Necessary and sufficient conditions for the well e^(−r) + 30e^(−3r) to bind

In the continuum in three dimensions, H = −∇² − g v(r) (ħ = 1, mass ½), with v(r) = e^(−r) + 30e^(−3r). For angular momenta ℓ = 0, 1, 2, 4, 5, 7 and 15, bound the coupling at which the first bound state appears.

Bounds and their coefficients are rounded outwards (lower bounds down, sufficient couplings up). The table of lower bounds and the errors come from the printed numbers.

With t = ln r and λ = ℓ + ½, a sector binds exactly when some w(t), which stands for √r times the radial function, has ∫(w′² + λ²w²) dt < g∫q w² dt, where q = r²v. Hölder's inequality and the sharp Sobolev inequality on the line then require g^p I(p) ≥ C(2λ)^(2p−1), with I(p) = ∫q^p dt and C = p^p Γ(p)²/((p − 1)^(p−1) Γ(2p)) (Glaser–Martin–Grosse–Thirring). p = 1 is Bargmann's condition.

I(1) = ∫ [r e^(−r) + 30r e^(−3r)] dr = 1 + 10/3 = 13/3 ≈ 4.33333, so g ≥ 6λ/13
I(5/4) = ∫ r^(3/2) (e^(−r) + 30e^(−3r))^(5/4) dr ≈ 4.55375, so g ≥ 0.76677λ^(6/5)
I(3/2) = ∫ r²(e^(−r) + 30e^(−3r))^(3/2) dr ≈ 4.90183, so g ≥ 0.88499λ^(4/3)
I(2) = ∫ [r³e^(−2r) + 60r³e^(−4r) + 900r³e^(−6r)] dr = 3/8 + 45/32 + 25/6 = 571/96 ≈ 5.94792, so g ≥ 0.94692λ^(3/2)
I(3) = ∫ [r⁵e^(−3r) + 90r⁵e^(−5r) + 2700r⁵e^(−7r) + 27000r⁵e^(−9r)] dr = 40/243 + 432/625 + 324000/117649 + 40000/6561 ≈ 9.70640, so g ≥ 0.90522λ^(5/3)
I(4) = ∫ [r⁷e^(−4r) + 120r⁷e^(−6r) + 5400r⁷e^(−8r) + 108000r⁷e^(−10r) + 810000r⁷e^(−12r)] dr = 315/4096 + 175/486 + 212625/131072 + 3402/625 + 21875/2304 ≈ 16.9967, so g ≥ 0.84508λ^(7/4)
I(6) = ∫ [r¹¹e^(−6r) + 180r¹¹e^(−8r) + 13500r¹¹e^(−10r) + 540000r¹¹e^(−12r) + 12150000r¹¹e^(−14r) + 145800000r¹¹e^(−16r) + 729000000r¹¹e^(−18r)] dr ≈ 57.4645, so g ≥ 0.75950λ^(11/6)
p → ∞ is Hardy's bound. q peaks at r ≈ 0.727, where dq/dr = −r(r − 2)e^(−r) − 30r(3r − 2)e^(−3r) vanishes, and q ≤ 2.0461 gives g ≥ 0.48873λ².

The resulting lower bounds on g are:
ℓ | p = 1 | 5/4 | 3/2 | 2 | 3 | 4 | 6 | ∞
0 | 0.230 | 0.333 | 0.35120 | 0.334 | 0.285 | 0.251 | 0.213 | 0.122
1 | 0.692 | 1.24 | 1.51 | 1.739 | 1.779 | 1.718 | 1.59 | 1.09
2 | 1.15 | 2.30 | 3.00 | 3.74 | 4.168 | 4.2004 | 4.07 | 3.05
4 | 2.07 | 4.66 | 6.57 | 9.03 | 11.10 | 11.74 | 11.969 | 9.89
5 | 2.53 | 5.93 | 8.59 | 12.2 | 15.5 | 16.69 | 17.292 | 14.7
7 | 3.46 | 8.60 | 12.9 | 19.4 | 26.0 | 28.7 | 30.53 | 27.4
15 | 7.15 | 20.5 | 34.2 | 57.7 | 87.2 | 102 | 115.5 | 117.4

As v never rises, the s wave also needs √g ∫√v dr ≥ π/2 (Calogero–Cohn), and ∫√v dr ≈ 4.52551 gives g ≥ 0.120. Martin's s-wave condition is g² ∫v dr ∫r²v dr ≥ 1. Here ∫v dr = 1 + 10 = 11 and ∫r²v dr = 2 + 20/9 = 38/9 ≈ 4.22222, so g ≥ 0.146.

Any trial w gives a sufficient coupling, the left side's integral over the right's. Calogero's has a kink at r = R, and the Sobolev optimizers are smooth.
ℓ = 0: √min(r/R, R/r) with R = 0.7 gives 1/2.4146, or 0.415. √sech(ln(r/0.69)) gives (3π/8)/3.34943, or 0.35174.
ℓ = 1: min(r/R, R/r)^(3/2) with R = 0.71 gives 3/1.1916, or 2.52. sech²(3 ln(r/0.7)/4) gives (24/5)/2.67125, or 1.7970.
ℓ = 2: min(r/R, R/r)^(5/2) with R = 0.71 gives 5/0.77114, or 6.49. sech³(5 ln(r/0.7)/6) gives (64/7)/2.17075, or 4.2119.
ℓ = 4: min(r/R, R/r)^(9/2) with R = 0.71 gives 9/0.44532, or 20.3. sech⁵(9 ln(r/0.71)/10) gives (1536/77)/1.66570, or 11.9758.
ℓ = 5: min(r/R, R/r)^(11/2) with R = 0.71 gives 11/0.36671, or 30.0. sech⁵(11 ln(r/0.71)/10) gives (512/21)/1.40567, or 17.345.
ℓ = 7: min(r/R, R/r)^(15/2) with R = 0.71 gives 15/0.27061, or 55.5. sech⁸(15 ln(r/0.71)/16) gives (98304/2431)/1.306415, or 30.9532.
ℓ = 15: min(r/R, R/r)^(31/2) with R = 0.71 gives 31/0.13170, or 236. sech⁸(31 ln(r/0.72)/16) gives (1015808/12155)/0.661926, or 126.3.

A validated node count gives the true thresholds, and relative errors are measured from the middle of its interval. The table has them for the better upper bound and for the best finite p above. Its last columns share out the latter's loss, unless that is negligible, between the two inequalities, in the true state (uncertified).
ℓ | between | upper bound's error | p | its error | Hölder's share | Sobolev's
0 | 0.351613 and 0.351614 | 0.036% | 3/2 | 0.12% | 81% | 19%
1 | 1.78946 and 1.78947 | 0.42% | 3 | 0.58% | 60% | 40%
2 | 4.20694 and 4.20695 | 0.12% | 4 | 0.16% | 59% | 41%
4 | 11.97343 and 11.97344 | 0.020% | 6 | 0.037% | 63% | 37%
5 | 17.3220 and 17.3221 | 0.13% | 6 | 0.17% | 55% | 45%
7 | 30.95085 and 30.95087 | 0.0076% | 6 | 1.4% | 54% | 46%
15 | 124.56 and 124.57 | 1.4% | 6 | 7.3% | 53% | 47%